Weighted clusters for the spin-1/2 Heisenberg model on the simplex-decorated CdSO₄ net, J = (1, 0.5, 0.6, 0.6, 0.5)

Spins 1/2 sit on the infinite CdSO₄ net with every site replaced by a fully connected group of sites, one for each of its bonds. Its 3D cell has eight sites (A1 to A4, B1 to B4), and A2(1,0,0) is A2 shifted by (1,0,0) cells. Each cell's 16 bonds form five symmetry classes:
class 1, J₁ = 1: A1–B1, A1–B2, A2–B1, A2–B2, A3–B3, A3–B4, A4–B3, A4–B4 (making squares)
class 2, J₂ = 0.5: A1–A2, A3–A4 (making dimers)
class 3, J₃ = 0.6: B1–B2, B3–B4 (making dimers)
class 4, J₄ = 0.6: A1–A2(1,0,0), A3–A4(0,−1,0) (making dimers)
class 5, J₅ = 0.5: B1–B3, B2–B4(0,0,1) (making dimers)
H = Σ J Sᵢ·Sⱼ counts each bond once, with ħ = 1. Bound the ground-state energy per site, e.

Bounds are rounded outwards (lower ones down, upper ones up). Gaps and percentages come from the printed numbers.

Let c₁, c₂, c₃, c₄, c₅ be the means of ⟨S·S⟩ over each class. Then e = c₁ + 0.125 c₂ + 0.15 c₃ + 0.15 c₄ + 0.125 c₅. Adding angular momenta shows 2c₁ + c₄ ≥ −5/4 on a three-arm star (A1, B1, B2, A2(1,0,0)), 2c₁ + c₅ ≥ −5/4 on a three-arm star (B1, A1, A2, B3), 2c₁ + c₂ + c₄ ≥ −3/2 on a four-arm star (A1, A2, B1, B2, A2(1,0,0)), 2c₁ + c₃ ≥ −3/4 on a triangle (A2, B1, B2) and 2c₁ + c₂ ≥ −3/4 on a triangle (A1, A2, B2). Multiplying by 0.1, 0.125, 0.05, 0.15 and 0.075 and summing gives e ≥ −0.5250.

Any state bounds e from above. These repeat a unit along the given cell vectors, perhaps with commuting or disjoint gates on top, so that interval arithmetic can evaluate them on the infinite lattice.
optimized unit | repeated by | e ≤
16 unentangled spins | (1,1,0) (1,−1,0) (0,0,1) | −0.25 + 10⁻⁶
16 spins with 32 commuting gates exp(−iθSᶻSᶻ), one a bond, in local axes | (1,1,0) (1,−1,0) (0,0,1) | −0.3883
one 16-site cluster | (1,1,0) (1,−1,0) (0,0,1) | −0.4369
two 12-site clusters joined by six 4-site gates | (1,1,0) (1,−2,0) (0,0,1) | −0.4415

For Anderson's cluster bound, spread one cell's total couplings, 8 for c₁, 1 for c₂, 1.2 for c₃, 1.2 for c₄ and 1 for c₅, over the matching terms in a cluster, to make an operator W. Averaged over its symmetry copies, ⟨W⟩ = 8e in the ground state, so e ≥ λ/8 for its lowest eigenvalue λ. The weights can be tuned, and other terms added with weights that cancel over equivalent places, since neither changes that average. These are five of 38 clusters tried with tuned weights, each the best trade-off of bound and simplicity in its size range, except III, picked as a weaker contrast:
I, A1 with its four neighbours and three further sites: A1, B1, B2, A2, A2(1,0,0), B1(1,0,0), B2(1,0,0), B3
II, A1 with its four neighbours and five further sites: A1, A2(1,0,0), A2, A1(1,0,0), B1, B2, B1(1,0,0), B2(1,0,0), B3, B4(0,0,1)
III, a tetrahedron with its four neighbours and two further sites: A1, A2, B1, B2, A1(−1,0,0), A2(1,0,0), B3, B4(0,0,1), A1(1,0,0), A2(−1,0,0)
IV, A1 with its four neighbours and eight further sites: A1, A2(1,0,0), A2, A1(−1,0,0), A1(1,0,0), B1, B2, B1(1,0,0), B2(1,0,0), B3, B4(0,0,1), B1(−1,0,0), B2(−1,0,0)
V, a tetrahedron with its four neighbours and eight further sites: A1, A2, B1, B2, A1(−1,0,0), A2(1,0,0), B3, B4(0,0,1), A1(1,0,0), A2(−1,0,0), B4, B3(0,0,1), B1(1,0,0), B1(−1,0,0), B2(1,0,0), B2(−1,0,0)

The table has certified lower bounds on e, with the number of free weights in brackets. The gap is from a row's best bound to the best trial state's energy, relative to that energy's magnitude, 0.4415.
cluster | sites | bonds by class | equal weights | tuned weights | added pair terms | added four-site terms | gap | seconds
I | 8 | 6+1+2+1+1 | −0.4699 | −0.4606 (6) | −0.4574 (13) | −0.4565 (74) | 3.4% | 0.4
II | 10 | 8+2+2+1+2 | −0.4674 | −0.4552 (5) | −0.4529 (9) | −0.4521 (65) | 2.4% | 0.5
III | 10 | 4+3+1+2+2 | −0.5300 | −0.4612 (1) | −0.4609 (2) | none free | 4.4% | 0.3
IV | 13 | 10+2+3+2+2 | −0.4660 | −0.4520 (8) | −0.4512 (22) | not run | 2.2% | 4
V | 16 | 12+3+5+2+2 | −0.5205 | −0.4510 (5) | −0.4504 (9) | not run | 2.0% | 24
On V, tuned weights close 88% of the gap from −0.5205 and added pair terms 0.76%. The 8 sites of I beat the 10 of III by 0.0044.

Number the sites of IV from 1 to 13. Each row's terms share its weight evenly.
for | terms | equal weight | mean in a ground state of that W | tuned weight
c₁ | 1–6, 1–7 | 1.6 | −0.415 | 3.383
c₁ | 2–8, 2–9 | 1.6 | −0.470 | 0.692
c₁ | 3–6, 3–7 | 1.6 | −0.409 | 3.276
c₁ | 4–12, 4–13 | 1.6 | −0.478 | 0.522
c₁ | 5–8, 5–9 | 1.6 | −0.500 | 0.127
c₂ | 1–3 | 0.5 | 0.228 | 0.958
c₂ | 2–5 | 0.5 | 0.238 | 0.042
c₃ | 6–7 | 0.4 | 0.206 | 0.699
c₃ | 8–9 | 0.4 | 0.250 | 0.305
c₃ | 12–13 | 0.4 | 0.250 | 0.196
c₄ | 1–2 | 0.6 | −0.195 | 0.65
c₄ | 3–4 | 0.6 | −0.211 | 0.55
c₅ | 6–10, 7–11 | 1 | −0.363 | 1
Equal weights let c₁ be −0.500 on 5–8 but −0.409 on the equivalent 3–6. Tuning gives these two terms the weights 0.064 and 1.6, and both means become −0.469 in a mixture of the tuned W's lowest states. For total Sᶻ = 1/2, 3/2, 5/2, 7/2, 9/2, W's lowest levels are −3.6153, −3.6153, −3.5532, −3.1098, −2.5371, and no other sector goes below the least of them. With these rounded weights, interval Cholesky factorization proves W ≥ −3.6153, so e ≥ −0.4520.

That optimum still tells apart operators that the lattice makes equivalent. Added terms equalize the set below, the best of up to four tried, using one of the 14 further free weights.
added terms | mean beforehand | weight
S·S on 8–10, 9–11 | 0.140 | −0.08
S·S on 10–12, 11–13 | 0.203 | 0.08
The 13 earlier weights are now 3.28, 0.81, 3.23, 0.45, 0.23, 0.91, 0.09, 0.67, 0.39, 0.14, 0.64, 0.56, 1. With this rounding, W ≥ −3.6110, so e ≥ −0.4514, a gain of 0.0006. The table's −0.4512 comes from a separate certificate, with all 22 free weights tuned to seven decimals.

The best lower bound is the table's entry for V with added pair terms, whose certificate isn't printed. So −0.4504 ≤ e ≤ −0.4415, which is 0.1915 to 0.2004 below the unentangled state's −0.25. Diagonalizing 16 sites with periods (1,1,0) (1,−1,0) (0,0,1) gives an uncertified −0.4496.
uncertified mean | optimum of cluster V | best trial state | difference × coefficient in e
c₁ | −0.4696 | −0.4861 | −0.0165
c₂ | 0.2395 | 0.2403 | 0.0001
c₃ | 0.2384 | 0.2429 | 0.0007
c₄ | −0.1610 | −0.0981 | 0.0094
c₅ | −0.1785 | −0.0578 | 0.0151
The last column adds up to 0.0088, which differs from cluster V's gap of 0.0089 owing to rounding.

Retuning cluster IV, without added terms, at other values of J₅ gives these bounds, beside some of its uncertified means:
J₅ | e ≥ | c₅
−0.1 | −0.4407 | 0.05
0.1 | −0.4405 | −0.04
0.3 | −0.4444 | −0.11
0.7 | −0.4634 | −0.27
0.9 | −0.4785 | −0.34
1.3 | −0.5184 | −0.45
Used as a trial state at another J₅, the original ground state has energy e + (0.25 c₅)(J₅ − 0.5), which can't be below that row's bound. Since e ≤ −0.4415, J₅ = 0.9 gives c₅ ≥ (−0.4785 + 0.4415)/0.1 ≥ −0.370 and J₅ = 0.1 gives c₅ ≤ (−0.4405 + 0.4415)/(−0.1) ≤ −0.010.